The curvature of the energy in N for the spin-1 XXZ model on a graph of six sites and twelve bonds

The bonds ⟨ij⟩ are 1–2, 1–3, 1–4, 2–3, 2–4, 2–5, 2–6, 3–4, 3–5, 3–6, 4–5, 4–6. H = Σ J [Δ SᵢᶻSⱼᶻ − SᵢˣSⱼˣ − SᵢʸSⱼʸ], in the sector whose total Sᶻ is N below its maximum. With E(N) the lowest eigenvalue, is G = E(N + 1) + E(N − 1) − 2E(N) positive?
  (a) N = 2; J = 6 on 2–3, 2–4, 3–4 and 2 elsewhere; Δ = 1
  (b) N = 2; J = 2; Δ = 1

Bounds are rounded outwards (lower ones down, upper ones up). Percentages come from the rounded numbers as printed.

(a) Take N = 1. Label each site by its number m of steps down from Sᶻ = 1, and write each coefficient as ψ times the root of the product of the binomial coefficients C(2, m). No off-diagonal element is positive, so by Perron–Frobenius some ground state is nonnegative and has every symmetry. Up to the site permutations (1 5 6), (1 5), (2 3) and (2 4), the amplitudes (with their weights) are ψ₁ on 100000 (6), ψ₂ on 010000 (6). The weight w counts the configurations that share an amplitude, times that product. H is symmetric for the squared norm Σ wψ², and ⟨H⟩ = Σ wψ(Hψ)/Σ wψ². On the amplitudes, H acts as
  (Hψ)₁ = 30ψ₁ − 6ψ₂
  (Hψ)₂ = −6ψ₁ + 6ψ₂
For any positive ψ, the lowest level is a weighted average of the entry-by-entry ratios Hψ/ψ, as the overlap of ψ with that nonnegative ground state shows. So the least ratio is a lower bound (Barta), while ⟨H⟩ is an upper bound. ψ = (9, 38) gives Hψ = (42, 174), with ratios of about 4.67, 4.58. The least gives E(1) ≥ 87/19 ≥ 4.5789, and ⟨H⟩ = (2268 + 39672)/(486 + 8664) = 1398/305 ≤ 4.5837.

Take N = 2. The amplitudes (with their weights) are ψ₁ on 200000 (3), ψ₂ on 110000 (36), ψ₃ on 100010 (12), ψ₄ on 020000 (3), ψ₅ on 011000 (12). Now
  (Hψ)₁ = 24ψ₁ − 12ψ₂
  (Hψ)₂ = −ψ₁ + 2ψ₂ − 4ψ₃ − ψ₄ − 4ψ₅
  (Hψ)₃ = −12ψ₂ + 24ψ₃
  (Hψ)₄ = −12ψ₂ − 24ψ₅
  (Hψ)₅ = −12ψ₂ − 6ψ₄ − 6ψ₅
ψ = (2, 7, 2, 36, 24) gives Hψ = (−36, −128, −36, −660, −444), with ratios of about −18, −18.29, −18, −18.33, −18.5. The least gives E(2) ≥ −37/2 = −18.5, and ⟨H⟩ = (−216 − 32256 − 864 − 71280 − 127872)/(12 + 1764 + 48 + 3888 + 6912) = −9687/526 ≤ −18.4163.

Take N = 3. The amplitudes (with their weights) are ψ₁ on 210000 (18), ψ₂ on 200010 (12), ψ₃ on 120000 (18), ψ₄ on 111000 (72), ψ₅ on 110010 (72), ψ₆ on 100011 (8), ψ₇ on 021000 (12), ψ₈ on 011100 (8). Now
  (Hψ)₁ = −2ψ₁ − 4ψ₂ − 2ψ₃ − 8ψ₄
  (Hψ)₂ = −6ψ₁ + 18ψ₂ − 12ψ₅
  (Hψ)₃ = −2ψ₁ − 2ψ₃ − 24ψ₄ − 8ψ₅ − 4ψ₇
  (Hψ)₄ = −2ψ₁ − 6ψ₃ − 8ψ₄ − 8ψ₅ − 2ψ₇ − 2ψ₈
  (Hψ)₅ = −2ψ₂ − 2ψ₃ − 8ψ₄ − 2ψ₅ − 2ψ₆
  (Hψ)₆ = −18ψ₅ + 18ψ₆
  (Hψ)₇ = −6ψ₃ − 12ψ₄ − 18ψ₇ − 12ψ₈
  (Hψ)₈ = −18ψ₄ − 18ψ₇
ψ = (4, 2, 14, 10, 4, 2, 35, 25) gives Hψ = (−124, −36, −448, −324, −124, −36, −1134, −810), with ratios −31, −18, −32, −32.4, −31, −18, −32.4, −32.4. The least gives E(3) ≥ −162/5 = −32.4, and ⟨H⟩ = (−8928 − 864 − 112896 − 233280 − 35712 − 576 − 476280 − 162000)/(288 + 48 + 3528 + 7200 + 1152 + 32 + 14700 + 5000) ≤ −32.2566.

Hence G ≥ −32.4 + 4.5789 − 2·(−18.4163) = 9.0115 and G ≤ −32.2566 + 4.5837 − 2·(−18.5) = 9.3271, a range of 3.5% of the uncertified numerical value 9.143. So G > 0, and at any chemical potential μ strictly between −22.9952 and −13.9837, E − μN is lower at N = 2 than at 1 or 3.

(b) Take N = 1. Up to the site permutations (1 5 6), (1 5), (2 3) and (2 4), the amplitudes (with their weights) are ψ₁ on 100000 (6), ψ₂ on 010000 (6). Now
  (Hψ)₁ = 18ψ₁ − 6ψ₂
  (Hψ)₂ = −6ψ₁ + 10ψ₂
ψ = (15, 28) gives Hψ = (102, 190), with ratios of about 6.8, 6.79. The least gives E(1) ≥ 95/14 ≥ 6.7857, and ⟨H⟩ = (9180 + 31920)/(1350 + 4704) = 6850/1009 ≤ 6.7889.

Take N = 2. The amplitudes (with their weights) are ψ₁ on 200000 (3), ψ₂ on 110000 (36), ψ₃ on 100010 (12), ψ₄ on 020000 (3), ψ₅ on 011000 (12). Now
  (Hψ)₁ = 12ψ₁ − 12ψ₂
  (Hψ)₂ = −ψ₁ + 6ψ₂ − 4ψ₃ − ψ₄ − 4ψ₅
  (Hψ)₃ = −12ψ₂ + 12ψ₃
  (Hψ)₄ = −12ψ₂ + 4ψ₄ − 8ψ₅
  (Hψ)₅ = −12ψ₂ − 2ψ₄ + 2ψ₅
ψ = (9, 14, 9, 34, 26) gives Hψ = (−60, −99, −60, −240, −184), with ratios of about −6.67, −7.07, −6.67, −7.06, −7.08. The least gives E(2) ≥ −92/13 ≥ −7.0770, and ⟨H⟩ = (−1620 − 49896 − 6480 − 24480 − 57408)/(243 + 7056 + 972 + 3468 + 8112) ≤ −7.0466.

Take N = 3. The amplitudes (with their weights) are ψ₁ on 210000 (18), ψ₂ on 200010 (12), ψ₃ on 120000 (18), ψ₄ on 111000 (72), ψ₅ on 110010 (72), ψ₆ on 100011 (8), ψ₇ on 021000 (12), ψ₈ on 011100 (8). Now
  (Hψ)₁ = 2ψ₁ − 4ψ₂ − 2ψ₃ − 8ψ₄
  (Hψ)₂ = −6ψ₁ + 6ψ₂ − 12ψ₅
  (Hψ)₃ = −2ψ₁ + 2ψ₃ − 8ψ₄ − 8ψ₅ − 4ψ₇
  (Hψ)₄ = −2ψ₁ − 2ψ₃ − 8ψ₅ − 2ψ₇ − 2ψ₈
  (Hψ)₅ = −2ψ₂ − 2ψ₃ − 8ψ₄ + 2ψ₅ − 2ψ₆
  (Hψ)₆ = −18ψ₅ + 6ψ₆
  (Hψ)₇ = −6ψ₃ − 12ψ₄ − 6ψ₇ − 4ψ₈
  (Hψ)₈ = −18ψ₄ − 6ψ₇
ψ = (11, 9, 21, 17, 11, 9, 40, 32) gives Hψ = (−192, −144, −364, −296, −192, −144, −698, −546), with ratios of about −17.45, −16, −17.33, −17.41, −17.45, −16, −17.45, −17.06. The least gives E(3) ≥ −192/11 ≥ −17.4546, and ⟨H⟩ = (−38016 − 15552 − 137592 − 362304 − 152064 − 10368 − 335040 − 139776)/(2178 + 972 + 7938 + 20808 + 8712 + 648 + 19200 + 8192) ≤ −17.3451.

Hence G ≥ −17.4546 + 6.7857 − 2·(−7.0466) = 3.4243 and G ≤ −17.3451 + 6.7889 − 2·(−7.077) = 3.5978, a range of 4.9% of the numerical value 3.536. So G > 0, and at any chemical potential μ strictly between −13.8323 and −10.408, E − μN is lower at N = 2 than at 1 or 3.